Testing the textbook uncertainty estimate for a three-term power-law potential in three dimensions

(a) A particle in three dimensions has H = −∇² + V with V = r²/2 + r/4 − 2/r (ħ²/2m = 1). E₀ is its lowest energy. The kinetic energy here is at least (9/4)/⟨r²⟩. Let C be the minimum over s > 0 of F = 9/(4s²) + V(s). Prove or refute the claim E₀ ≥ C.
(b) As in (a), with V = 2r² + r/4 − 2/r.
(c) As in (a), with V = 9r² + r/4 − 2/r.

Bounds, including those on C, are rounded outwards (lower ones down, upper ones up). Gaps and percentages come from the rounded numbers as printed.

(a) The ground state has no node, so work among radial states. Here ∇²ψ = ψ″ + 2ψ′/r, with weight r².

Jensen's inequality would settle it if V were convex in r², but r/4 and −2/r are concave in it. Here F = s²/2 + s/4 − 2/s + 9/(4s²), and
  s²(F − 91/100) = s⁴/2 + s³/4 − 91s²/100 − 2s + 9/4 = (s − 23/20)²(s²/2 + 7s/5 + 989/1050) + (475/672)(s − 149/125)² ≥ 0
while F(6/5) = 18/25 + 3/10 − 5/3 + 25/16 = 1099/1200 < 0.916. So C is at most that, and at least 91/100 = 0.91.

The state ψ = e^(−ar) has ⟨rⁿ⁺¹⟩/⟨rⁿ⟩ = (n + 3)/(2a), and kinetic energy a². So ⟨H⟩ = a² + 3/(2a²) + 3/(8a) − 2a, which has a minimum near a = 1.51, and a = 3/2 gives E₀ ≤ 9/4 + 2/3 + 1/4 − 3 = 1/6 < 0.167. That is less than C, so the claim is false.

A valid lower bound. For real W(r), integrating ‖ψ′ + Wψ‖² by parts gives H = A†A + U, with A = d/dr + W and U = V + div W − W², where div W = W′ + 2W/r (it is enough to treat ψ that vanish near r = 0). As A†A ≥ 0, E₀ ≥ inf U, and a number lies under U if the difference can be written with no negative term. With W = kr + b + a/r, U = (1/2 − k²)r² + (1/4 − 2bk)r − 2ak − b² + 3k + (−2ab + 2b − 2)/r + (a − a²)/r², and inf U is largest near a = 0.0172, b = 0.927 and k = 0.502. For W = r/2 + 14/15 + 1/(60r),
  div W = 3/2 + 28/(15r) + 1/(60r²) and W² = r²/4 + 14r/15 + 799/900 + 7/(225r) + 1/(3600r²)
  U = r²/4 − 41r/60 + 551/900 − 37/(225r) + 59/(3600r²)
  r²(U − 1/40) = r⁴/4 − 41r³/60 + 1057r²/1800 − 37r/225 + 59/3600 = (r − 1/5)²[(1/4)(r − 7/6)² + 49/24912] + (64/38925)(r − 41/32)² ≥ 0
so E₀ ≥ 1/40 = 0.025.

So 0.025 ≤ E₀ ≤ 0.167, a gap of 6.7% of the kinetic energy (2.13). Numerically (uncertified) E₀ ≈ 0.0683. On the same scale the lower bound misses it by 2.0%, and the upper by 4.6%. C ≈ 0.9108 lies above the numerical E₀ by 40% of that scale.

(b) Jensen's inequality would settle it if V were convex in r², but r/4 and −2/r are concave in it. Here F = 2s² + s/4 − 2/s + 9/(4s²), and
  s²(F − 19/8) = 2s⁴ + s³/4 − 19s²/8 − 2s + 9/4 = (s − 7/8)²(2s² + 15s/4 + 53/32) + (s − 505/512)² + 2383/262144 ≥ 0
while F(7/8) = 49/32 + 7/32 − 16/7 + 144/49 = 471/196 < 2.404. So C is at most that, and at least 19/8 = 2.375.

The state ψ = e^(−a²r²/2) has ⟨rⁿ⁺²⟩/⟨rⁿ⟩ = (n + 3)/(2a²) and ⟨r⟩ = 2/(√π·a), and kinetic energy 3a²/2. So ⟨H⟩ = 3a²/2 + 3/a² + 1/(2√π·a) − 4a/√π, which has a minimum near a = 1.45, and a = 3/2 gives E₀ ≤ 27/8 + 4/3 + 1/(3√π) − 6/√π < 1.512. That is less than C, so the claim is false.

A valid lower bound. With W = br + a, U = (2 − b²)r² + (1/4 − 2ab)r + 3b − a² + (2a − 2)/r, and inf U is largest near a = 1.00 and b = 0.982. For W = r + 1,
  div W = 3 + 2/r and W² = r² + 2r + 1
  U = r² − 7r/4 + 2
  U − 79/64 = r² − 7r/4 + 49/64 = (r − 7/8)² ≥ 0
so E₀ ≥ 79/64 > 1.234.

So 1.234 ≤ E₀ ≤ 1.512, a gap of 8.4% of the kinetic energy (3.29). Numerically (uncertified) E₀ ≈ 1.3799. On the same scale the lower bound misses it by 4.4%, and the upper by 4.0%. C ≈ 2.4000 lies above the numerical E₀ by 31% of that scale.

(c) Jensen's inequality would settle it if V were convex in r², but r/4 and −2/r are concave in it. Here F = 9s² + s/4 − 2/s + 9/(4s²), and
  s²(F − 37/6) = 9s⁴ + s³/4 − 37s²/6 − 2s + 9/4 = (s − 2/3)²(9s² + 49s/4 + 13/18) + (49/9)(s − 25/42)² ≥ 0
while F(2/3) = 4 + 1/6 − 3 + 81/16 = 299/48 < 6.230. So C is at most that, and at least 37/6 > 6.166.

The state ψ = e^(−a²r²/2) has ⟨rⁿ⁺²⟩/⟨rⁿ⟩ = (n + 3)/(2a²) and ⟨r⟩ = 2/(√π·a), and kinetic energy 3a²/2. So ⟨H⟩ = 3a²/2 + 27/(2a²) + 1/(2√π·a) − 4a/√π, which has a minimum near a = 1.96, and a = 2 gives E₀ ≤ 6 + 27/8 + 1/(4√π) − 8/√π = 75/8 − 31/(4√π) < 5.003. That is less than C, so the claim is false.

A valid lower bound. With W = kr + b + a/r, U = (9 − k²)r² + (1/4 − 2bk)r − 2ak − b² + 3k + (−2ab + 2b − 2)/r + (a − a²)/r², and inf U is largest near a = 0.0265, b = 0.815 and k = 2.58. For W = 38r/15 + 5/6 + 1/(40r),
  div W = 38/5 + 5/(3r) + 1/(40r²) and W² = 1444r²/225 + 38r/9 + 739/900 + 1/(24r) + 1/(1600r²)
  U = 581r²/225 − 143r/36 + 6101/900 − 3/(8r) + 39/(1600r²)
  r²(U − 19/4) = 581r⁴/225 − 143r³/36 + 913r²/450 − 3r/8 + 39/1600 = (r − 5/8)²[(581/225)(r − 3/20)² + 269r/18750 + 43/10000] + 893r³/56250 + 889r²/120000 ≥ 0
so E₀ ≥ 19/4 = 4.75.

So 4.750 ≤ E₀ ≤ 5.003, a gap of 4.3% of the kinetic energy (5.91). Numerically (uncertified) E₀ ≈ 4.8821. On the same scale the lower bound misses it by 2.2%, and the upper by 2.0%. C ≈ 6.2130 lies above the numerical E₀ by 23% of that scale.